3-state Potts model on the lattice of corner-sharing octahedra, with J₁, J₂, J₂′ and J₃

The infinite lattice of corner-sharing octahedra consists of the integer points (x, y, z) with exactly one odd coordinate, with metric R² = x² + y² + z². Each site has one of 3 colours s, and H = Σ J δ(sᵢ, sⱼ), counting each pair once, with couplings labelled by symmetry class.

class | R² | example | pairs per site
1 | 2 | (1,0,0) to (0,1,0) | 4
2 | 4 | (0,1,0) to (2,1,0), ends share 2 class-1 neighbours | 2
2′ | 4 | (−1,0,0) to (1,0,0), ends share 4 class-1 neighbours | 1
3 | 6 | (2,1,0) to (0,0,1) | 8

Bound the ground-state energy per site, E₀, for (J₁, J₂, J₂′, J₃) = (−12, 8, 7, 2), (6, 4, −3, −3), (8, 1, −3, −1) and (8, 3, −4, −2).

With spatial averages P = ⟨δ(sᵢ, sⱼ)⟩, the energy per site is E = 4J₁P₁ + 2J₂P₂ + J₂′P₂′ + 8J₃P₃. An inequality that holds in every state of a small cluster can be averaged over all the cluster's symmetry images. That makes it a linear constraint on these moments in any configuration, periodic or not. Below, a, b, c, … are the values on a cluster's sites, in order, and brackets give the classes of their pairs. Each step adds a constraint that the last optimum violates, and minimizes E again. The steps were picked from a wider search, with the final certificate known.

For (−12, 8, 7, 2), E = −48P₁ + 16P₂ + 7P₂′ + 16P₃. Term by term, E ≥ −48 at the moments (P₁, P₂, P₂′, P₃) = (1, 0, 0, 0).
On the right triangle a (1,0,0), b (0,1,0), c (2,1,0) [ab, ac in class 1; bc in 2], weights −1, 1, 1 give ⟨Σ N²⟩ = 3 − 4P₁ + 2P₂ ≥ 1, or L₁ = 1 − 2P₁ + P₂ ≥ 0. Here N is the total weight of the sites of one colour, and 3 integers with a given sum have the least Σ N² when as equal as possible. It was −1 at the last optimum; now linear programming gives E ≥ −32 at (1, 1, 0, 0).
On the triangle a (1,0,0), b (2,1,0), c (0,0,1) [ab, ac in 1; bc in 3], weights −1, 1, 1 give ⟨Σ N²⟩ = 3 − 4P₁ + 2P₃ ≥ 1, or L₂ = 1 − 2P₁ + P₃ ≥ 0. It was −1; now E ≥ −24 at (1/2, 0, 0, 0).
On the tetrahedron a (0,−1,0), b (1,0,0), c (0,1,0), d (2,0,1) [ab, bc, bd in 1; ac in 2′; ad, cd in 3], weights 1, −1, 1, 1 give ⟨Σ N²⟩ = 4 − 6P₁ + 2P₂′ + 4P₃ ≥ 1+1, or L₃ = 1 − 3P₁ + P₂′ + 2P₃ ≥ 0. It was −1/2; now E ≥ −41/2 at (1/2, 0, 1/2, 0).
On the tetrahedron a (2,1,0), b (0,0,1), c (0,2,1), d (2,1,2) [ad, bc in 2; ab, ac, bd, cd in 3], unit weights give ⟨Σ N²⟩ = 4 + 4P₂ + 8P₃ ≥ 4+1+1, or L₄ = −1 + 2P₂ + 4P₃ ≥ 0. It was −1; now E ≥ −20 at (1/2, 0, 0, 1/4).
The certificate is E + 20 = (72/5)L₁ + (32/5)L₃ + (4/5)L₄ + (3/5)P₂′, in which no term is negative. From above, a search of periodic cells suggests colour 1 where x + y − z ≡ 0 mod 3; colour 2 for 2; otherwise colour 3 (9-site cell). Per cell 18 of 36, 0 of 18, 0 of 9 and 18 of 72 pairs are alike, which matches the optimum, so E₀ = −20.
Relative to the ordering energy (a uniformly random configuration’s energy minus this one’s), −3 + 20 = 17, the gap went 165%, 71%, 24%, 2.9%, 0, and dropping one constraint reopens it to 71% (L₁), 16% (L₃) or 2.9% (L₄). The simpler choice of colour 1 where z ≡ 0, 1 mod 4; otherwise colour 2 (6-site cell) has moments (2/3, 2/3, 2/3, 1/3), so the certificate's nonzero terms are L₁ = 1/3, L₃ = 1/3, L₄ = 5/3 and P₂′ = 2/3, and it lies (72/5)·(1/3) + (32/5)·(1/3) + (4/5)·(5/3) + (3/5)·(2/3) = 26/3 above the lower bound.

For (6, 4, −3, −3), E = 24P₁ + 8P₂ − 3P₂′ − 24P₃. With L₁ to L₄, E ≥ −27 at (0, 0, 1, 1).
On (2,1,0), (1,2,0), (0,0,1) [ab in 1; ac, bc in 3], weights 1, 1, −1 give ⟨Σ N²⟩ = 3 + 2P₁ − 4P₃ ≥ 1, or L₅ = 1 + P₁ − 2P₃ ≥ 0. It was −1; now E ≥ −15 at (0, 0, 1, 1/2).
On the square a (1,0,0), b (0,1,0), c (2,1,0), d (1,2,0) [ab, ac, bd, cd in 1; ad, bc in 2], unit weights give ⟨Σ N²⟩ = 4 + 8P₁ + 4P₂ ≥ 4+1+1, or L₆ = −1 + 4P₁ + 2P₂ ≥ 0. It was −1; now E ≥ −12 at (1/4, 0, 1, 5/8).
On (1,2,0), (0,0,1), (2,0,1) [bc in 2; ab, ac in 3], weights −1, 1, 1 give ⟨Σ N²⟩ = 3 + 2P₂ − 4P₃ ≥ 1, or L₇ = 1 + P₂ − 2P₃ ≥ 0. It was −1/4; now E ≥ −35/3 at (1/6, 1/6, 1, 7/12).
The certificate is E + 35/3 = (32/3)L₅ + (10/3)L₆ + (4/3)L₇ + 3(1 − P₂′). Take colour 1 at (1,2,0), (3,2,0), (0,0,1), (2,1,2), (2,3,2), (0,0,3); colour 2 at (0,1,0), (0,3,0), (2,0,1), (1,2,2), (3,2,2), (2,0,3); otherwise colour 3, with periods (4,0,0), (0,4,0), (0,0,4) (24-site cell). Per cell 16 of 96, 8 of 48, 24 of 24 and 112 of 192 pairs are alike, which matches the optimum, so E₀ = −35/3.
Relative to the ordering energy, 5/3 + 35/3 = 40/3, the gap went 115%, 25%, 2.5%, 0, and dropping one constraint reopens it to 55% (L₅), 25% (L₆) or 2.5% (L₇). For general couplings the multipliers are (4J₁ − 4J₂ − 8J₃)/3 on L₅, (2J₁ + J₂ + 2J₃)/3 on L₆, (4J₂ − 4J₁ − 4J₃)/3 on L₇ and −J₂′ on (1 − P₂′). Varying J₃ alone, the proof holds for −8 ≤ J₃ ≤ −2. Below −8 the structure is beaten by colour 1 everywhere, with moments (1, 1, 1, 1).

For (8, 1, −3, −1), E = 32P₁ + 2P₂ − 3P₂′ − 8P₃. With L₁ to L₇, E ≥ −6 at (0, 1/2, 1, 1/2).
On a (1,0,0), b (0,1,0), c (1,2,0), d (2,0,1), e (0,1,2), with [ab] for δ(a, b), add these lines, whose means follow the arrows:
  2([ab] + [ad] + [bc]) → 6P₁
  −2[be] → −2P₂
  −([cd] + [ce] + [de]) − 2[ae] → −5P₃
Over 3⁵ states the least sum is −3, so L₈ = 3 + 6P₁ − 2P₂ − 5P₃ ≥ 0. It was −1/2; now E ≥ −26/5 at (0, 1/2, 1, 2/5).
On a (1,0,0), b (0,1,0), c (2,1,0), d (0,0,1), e (2,0,1) [ab, ac, ad, ae, bd, ce in 1; bc, de in 2; be, cd in 3], unit weights give ⟨Σ N²⟩ = 5 + 12P₁ + 4P₂ + 4P₃ ≥ 4+4+1, or L₉ = −1 + 3P₁ + P₂ + P₃ ≥ 0. It was −1/10; now E ≥ −24/5 at (1/30, 13/30, 1, 7/15).
On a (1,0,0), b (0,1,0), c (2,1,0), d (1,2,0), e (0,0,1), f (2,0,1), g (0,2,1), k (1,0,2), l (0,1,2), add:
  8([cd] + [fk] + [gl]) + 4([ac] + [af] + [bd] + [bg] + [cf] + [dg] + [ek] + [el] + [kl]) + 2([ab] + [ae] + [be]) → 66P₁
  2([ad] + [ak] + [bc] + [bl] + [ef] + [eg]) → 12P₂
  [cg] + [ck] + [df] + [dl] + [fl] + [gk] − 2([ag] + [al] + [bf] + [bk] + [ce] + [de]) → −6P₃
Over 3⁹ states the least sum is 6, so L₁₀ = −1 + 11P₁ + 2P₂ − P₃ ≥ 0. It was −7/30; now E ≥ −13/3 at (0, 2/3, 1, 1/3).
The certificate is E + 13/3 = (7/6)L₈ + (13/6)L₁₀ + (7/6)P₁ + 3(1 − P₂′). Take colour 1 where 2x + z ≡ 1, 3 mod 4; colour 2 for 0; otherwise colour 3 (6-site cell). Per cell 0 of 24, 8 of 12, 6 of 6 and 16 of 48 pairs are alike, which matches the optimum, so E₀ = −13/3.
Relative to the ordering energy, 23/3 + 13/3 = 12, the gap went 14%, 7.2%, 3.9%, 0, and dropping one constraint reopens it to 9.7% (L₈) or 3.9% (L₁₀). As P₃ = 1/3 − (1/6)L₈ − (1/6)L₁₀ + (17/6)P₁, any configuration within ε of E₀ has 1/3 − (1/7)ε ≤ P₃ ≤ 1/3 + (17/7)ε.

For (8, 3, −4, −2), E = 32P₁ + 6P₂ − 4P₂′ − 16P₃. With L₁ to L₁₀, E ≥ −105/13 at (1/13, 9/26, 1, 7/13).
On a (1,0,0), b (0,1,0), c (2,1,0), d (1,2,0), e (0,0,1), f (2,0,1), g (0,2,1), k (2,2,1), l (1,0,2), m (0,1,2), o (2,1,2), p (1,2,2), add:
  [ab] + [ac] + [ae] + [af] + [bd] + [be] + [bg] + [cd] + [cf] + [ck] + [dg] + [dk] + [el] + [em] + [fl] + [fo] + [gm] + [gp] + [ko] + [kp] + [lm] + [lo] + [mp] + [op] → 24P₁
  −([ag] + [ak] + [am] + [ao] + [bf] + [bk] + [bl] + [bp] + [ce] + [cg] + [cl] + [cp] + [de] + [df] + [dm] + [do] + [eo] + [ep] + [fm] + [fp] + [gl] + [go] + [kl] + [km]) → −24P₃
Over 3¹² states the least sum is −10, so L₁₁ = 5 + 12P₁ − 12P₃ ≥ 0. It was −7/13; now E ≥ −133/18 at (5/72, 13/36, 1, 35/72).
On the sites of L₁₁, add:
  10([ab] + [ac] + [ae] + [af] + [bd] + [be] + [bg] + [cd] + [cf] + [ck] + [dg] + [dk] + [el] + [em] + [fl] + [fo] + [gm] + [gp] + [ko] + [kp] + [lm] + [lo] + [mp] + [op]) → 240P₁
  7([ad] + [al] + [bc] + [bm] + [co] + [dp] + [ef] + [eg] + [fk] + [gk] + [lp] + [mo]) → 84P₂
  2([ag] + [ak] + [am] + [ao] + [bf] + [bk] + [bl] + [bp] + [ce] + [cg] + [cl] + [cp] + [de] + [df] + [dm] + [do] + [eo] + [ep] + [fm] + [fp] + [gl] + [go] + [kl] + [km]) → 48P₃
Over 3¹² states the least sum is 72, so L₁₂ = −6 + 20P₁ + 7P₂ + 4P₃ ≥ 0. It was −5/36; now E ≥ −22/3 at (1/12, 1/3, 1, 1/2).
The certificate is E + 22/3 = (8/5)L₆ + (22/15)L₁₁ + (2/5)L₁₂ + 4(1 − P₂′). Take colour 1 at (1,2,0), (3,2,0), (0,0,1), (2,1,2), (2,3,2), (0,0,3); colour 2 at (0,1,0), (2,1,0), (0,3,0), (2,3,0), (1,0,2), (3,0,2), (1,2,2), (3,2,2); otherwise colour 3, with periods (4,0,0), (0,4,0), (0,0,4) (24-site cell). Per cell 8 of 96, 16 of 48, 24 of 24 and 96 of 192 pairs are alike, which matches the optimum, so E₀ = −22/3.
Relative to the ordering energy, 6 + 22/3 = 40/3, the gap went 5.6%, 0.42%, 0, and dropping one constraint reopens it to 2.1% (L₆), 5.6% (L₁₁) or 0.42% (L₁₂). For general couplings the multipliers are (12J₂ − 7J₁ − 14J₃)/5 on L₆, (2J₁ − 2J₂ − 6J₃)/15 on L₁₁, (2J₁ − 2J₂ + 4J₃)/5 on L₁₂ and −J₂′ on (1 − P₂′). Varying J₃ alone, the proof holds for −5/2 ≤ J₃ ≤ −10/7. Below −5/2 the structure is beaten by colour 1 at (1,2,0), (3,2,0), (0,0,1), (2,1,2), (2,3,2), (0,0,3); colour 2 at (0,1,0), (0,3,0), (2,0,1), (1,2,2), (3,2,2), (2,0,3); otherwise colour 3, with periods (4,0,0), (0,4,0), (0,0,4) (24-site cell), with moments (1/6, 1/6, 1, 7/12).

The searches whose results were kept took 0.8 s.